The Neumann gap of a polyomino of 24 squares

· · · · A · · ·
· · B · C D · ·
· E F G H I J K
· L M N O · · ·
· P Q R S · · ·
T U V · · · · ·
· · W · · · · ·
· · X · · · · ·

With ∂ψ/∂n = 0 on the boundary of these 24 unit squares, the continuum −∇² has λ₁ = 0. Bound λ₂. Where does the comparison with a graph lose?

Bounds are rounded outwards (lower ones down, upper ones up). Widths come from the printed bounds.

Let m be the mean of ψ on a square. Over adjacent pairs, Σ(m − m′)² ≤ ∫|∇ψ|², and the variance within the squares is at most ∫|∇ψ|²/π². Adding the variances between and within them gives 1/λ₂ ≤ 1/a + 1/π², where a is the gap of the squares' graph Laplacian.

Dropping DI, EL, FM, HO, PQ, QR, RS and UV leaves a tree. Join every pair of squares by its path. By Cauchy–Schwarz, 24/a is at most the largest total length of the paths through one link.

link | smaller side | sizes | each side's summed distances to it | total length
GN | ABCDEFGHIJK | 11, 13 | 23, 33 | 11×13 + 13×23 + 11×33 = 805
MN | LMPQTUVWX | 9, 15 | 20, 38 | 9×15 + 15×20 + 9×38 = 777
GH | ACDHIJK | 7, 17 | 11, 51 | 7×17 + 17×11 + 7×51 = 663
LM | LPTU | 4, 20 | 6, 63 | 4×20 + 20×6 + 4×63 = 452
MQ | QVWX | 4, 20 | 6, 63 | 4×20 + 20×6 + 4×63 = 452
LP | PTU | 3, 21 | 3, 83 | 3×21 + 21×3 + 3×83 = 375
QV | VWX | 3, 21 | 3, 83 | 3×21 + 21×3 + 3×83 = 375
HI | IJK | 3, 21 | 3, 73 | 3×21 + 21×3 + 3×73 = 345
CH | ACD | 3, 21 | 2, 74 | 3×21 + 21×2 + 3×74 = 327
FG | BEF | 3, 21 | 2, 64 | 3×21 + 21×2 + 3×64 = 297
PU | TU | 2, 22 | 1, 104 | 2×22 + 22×1 + 2×104 = 274
VW | WX | 2, 22 | 1, 104 | 2×22 + 22×1 + 2×104 = 274
IJ | JK | 2, 22 | 1, 94 | 2×22 + 22×1 + 2×94 = 254
NO | OS | 2, 22 | 1, 64 | 2×22 + 22×1 + 2×64 = 194
TU | T | 1, 23 | 0, 126 | 23 + 126 = 149
WX | X | 1, 23 | 0, 126 | 23 + 126 = 149
JK | K | 1, 23 | 0, 116 | 23 + 116 = 139
AC | A | 1, 23 | 0, 96 | 23 + 96 = 119
CD | D | 1, 23 | 0, 96 | 23 + 96 = 119
BF | B | 1, 23 | 0, 86 | 23 + 86 = 109
EF | E | 1, 23 | 0, 86 | 23 + 86 = 109
OS | S | 1, 23 | 0, 86 | 23 + 86 = 109
NR | R | 1, 23 | 0, 66 | 23 + 66 = 89

So a ≥ 24/805 and λ₂ ≥ 0.0297. The full Laplacian has the diagonal (1, 1, 3, 2, 2, 4, 3, 4, 3, 2, 1, 3, 4, 4, 3, 3, 4, 3, 2, 1, 3, 3, 2, 1). With 0.114 taken off it, the pivots are 0.886, 0.886, 1.76, 1.32, 1.89, 2.23, 2.44, 2.66, 1.36, 1.15, 0.015, 2.12, 2.09, −0.218, 208, 2.34, 2.93, 2.34, 1.60, 0.886, 1.23, 1.32, 1.13, 0.00045. Only N's is negative, so a > 0.114 and λ₂ ≥ 0.112. From above, try a bilinear ψ with these corner values:

  ·   ·   ·   ·  16  16   ·   ·   ·
  ·   ·  −2  −2  15  15  16   ·   ·
  ·  −5  −3  −1   8  13  17  22  24
  ·  −6  −5  −1   4   9  18  22  24
  ·  −9  −7  −4   0   2   ·   ·   ·
−14 −13 −11  −8  −2   0   ·   ·   ·
−14 −14 −14 −15   ·   ·   ·   ·   ·
  ·   · −19 −19   ·   ·   ·   ·   ·
  ·   · −20 −20   ·   ·   ·   ·   ·

Summed from A to X, ∫|∇ψ|² = (6 + 10 + 184 + 48 + 28 + 64 + 334 + 246 + 292 + 124 + 24 + 52 + 112 + 196 + 264 + 120 + 150 + 208 + 48 + 4 + 34 + 172 + 124 + 6)/6 = 475, ∫ψ² = (8652 + 148 + 5938 + 8394 + 826 + 256 + 388 + 2724 + 7450 + 14104 + 19056 + 1666 + 706 + 100 + 636 + 3660 + 2100 + 544 + 24 + 6808 + 6100 + 5266 + 10162 + 13692)/36 = 9950/3 and ∫ψ = −5/4. Without its mean, ψ gives λ₂ ≤ 0.144. On triangles of diameter h, Crouzeix–Raviart elements with Liu's correction, and conforming linear ones, give these lower and upper bounds:

h | edges | lower | upper | width/upper | time
1 | 161 | 0.119 | 0.145 | 18% | 20 ms
1/2 | 610 | 0.1268 | 0.1366 | 7.2% | 30 ms
1/4 | 2372 | 0.1297 | 0.1336 | 2.9% | 60 ms
1/8 | 9352 | 0.1308 | 0.1324 | 1.2% | 0.5 s (also bounding λ₃ to λ₆)

Test each step on an accurate normalized trial state, of energy 0.1316 (uncertified). Its Σ(m − m′)² is 0.114, which is 87% of that energy. Its means carry 99.0% of the norm, and their Rayleigh quotient on the graph is 0.115, against a ≈ 0.114. The largest jumps in m are 0.11 at GH, 0.11 at HI, 0.092 at HO and 0.091 at IJ.